A one-dimensional cluster ABC with contact forces

The real line holds one particle A of mass 1, one particle B of mass 4 and one particle C of mass 2. H = Σpᵢ²/2mᵢ + Σgᵢⱼδ(xᵢ − xⱼ) over three pairs (ħ = 1), where g(AB) = −2, g(AC) = 1 and g(BC) = −4. Is ABC stable, and where is the bottom E of its spectrum?

Decimal bounds, including those on the margin of stability, are rounded outwards (lower ones down, upper ones up). Percentages come from the printed bounds.

A pair of reduced mass μ has the cusp exp(−κ|x|), with κ = −μg: κ(AB) = 2 × 4/5 = 8/5, κ(AC) = −1 × 2/3 = −2/3 and κ(BC) = 4 × 4/3 = 16/3. So AB is bound at −½ × 8/5 × 2 = −8/5 and BC is bound at −½ × 16/3 × 4 = −32/3.

Hall–Post: the internal kinetic energy is the sum of the pairs' relative ones with weights (mᵢ + mⱼ)/7, and each weight divides that pair's energy. Dropping the AC repulsion leaves E ≥ −(8/5)/(5/7) − (32/3)/(6/7) = −3304/225 ≥ −14.6845.

Barta: E is at least the least Hψ/ψ of any positive ψ. The product ψ of the three cusps cancels every δ, and decays in each gap at the rate a = Σκ of the pairs spanning it. With vᵢ = −∂ᵢ ln ψ/mᵢ, the three orderings up to reflection have
ordering | a | v | Hψ/ψ = −Σ½mv² | probability
ABC | 14/15, 14/3 | −14/15, −14/15, 7/3 | −98/225 − 392/225 − 49/9 = −343/45 | 26/47
ACB | 14/15, 104/15 | −14/15, −3, 26/15 | −98/225 − 9 − 1352/225 = −139/9 | 35/94
BAC | 104/15, 14/3 | −26/15, 34/15, 7/3 | −1352/225 − 578/225 − 49/9 = −631/45 | 7/94
The least value, in ACB, proves E ≥ −139/9 ≥ −15.4445. The probabilities go as 1/Πa, and averaging gives E ≤ −7763/705 ≤ −11.0113.

The v need not be a gradient. Squaring ∂ᵢ + mᵢvᵢ proves E ≥ −max Σ½mv² whenever the separation speeds of two neighbours, before and after their exchange, add up to at least −2g: 4 for AB, −2 for AC and 8 for BC. The optimum rounds to this, with v reversed and negated in mirror images.
ordering | v | Σ½mv²
ABC | −1.27, −1.1, 2.85 | 11.34895
ACB | −0.85, −2.56, 1.49 | 11.35505
BAC | −1.56, 2.27, 1.98 | 11.36405
In ABC, for instance, AB has 0.17 + 3.83 = 4 with BAC and BC has 3.95 + 4.05 = 8 with ACB. Hence E ≥ −11.36405.

For an upper bound, let the rate in a gap depend freely on the two groups that it separates: a = 1 for A–BC, 6.4 for B–AC and 5.2 for C–AB.
ordering | probability | v | Σ½mv² | contacts Σga
ABC | 0.5079 | −1, −1.05, 2.6 | 9.465 | −2 − 20.8 = −22.8
ACB | 0.4127 | −1, −2.7, 1.6 | 12.91 | 1 − 25.6 = −24.6
BAC | 0.0794 | −1.6, 1.2, 2.6 | 12.60 | −12.8 + 5.2 = −7.6
The unrounded entries give E ≤ −11.2009, and sums of 3, 8 and 24 such functions give −11.2340, −11.2657 and −11.2687 (0.64 s).

Against E ≤ −11.2687, relative gaps are 30% for Hall–Post, 37% for Barta and 0.75% for the unrounded v, whose bound is −11.3531 (10 ms). Dropping the AC repulsion lowers that to −12.365. Uncertified, the optimum's multipliers (and the trial state) give probability 0.463 (0.487) to ABC, 0.442 (0.429) to ACB and 0.095 (0.084) to BAC, while ⟨δ⟩ is 1.18 (1.09) for AB, 0.75 (0.81) for AC and 5.27 (5.29) for BC.

Thresholds are −32/3 for A + BC, −8/5 for C + AB and 0 for B + AC. So ABC is stable, by at least 0.6020 and at most 0.6865, against A + BC.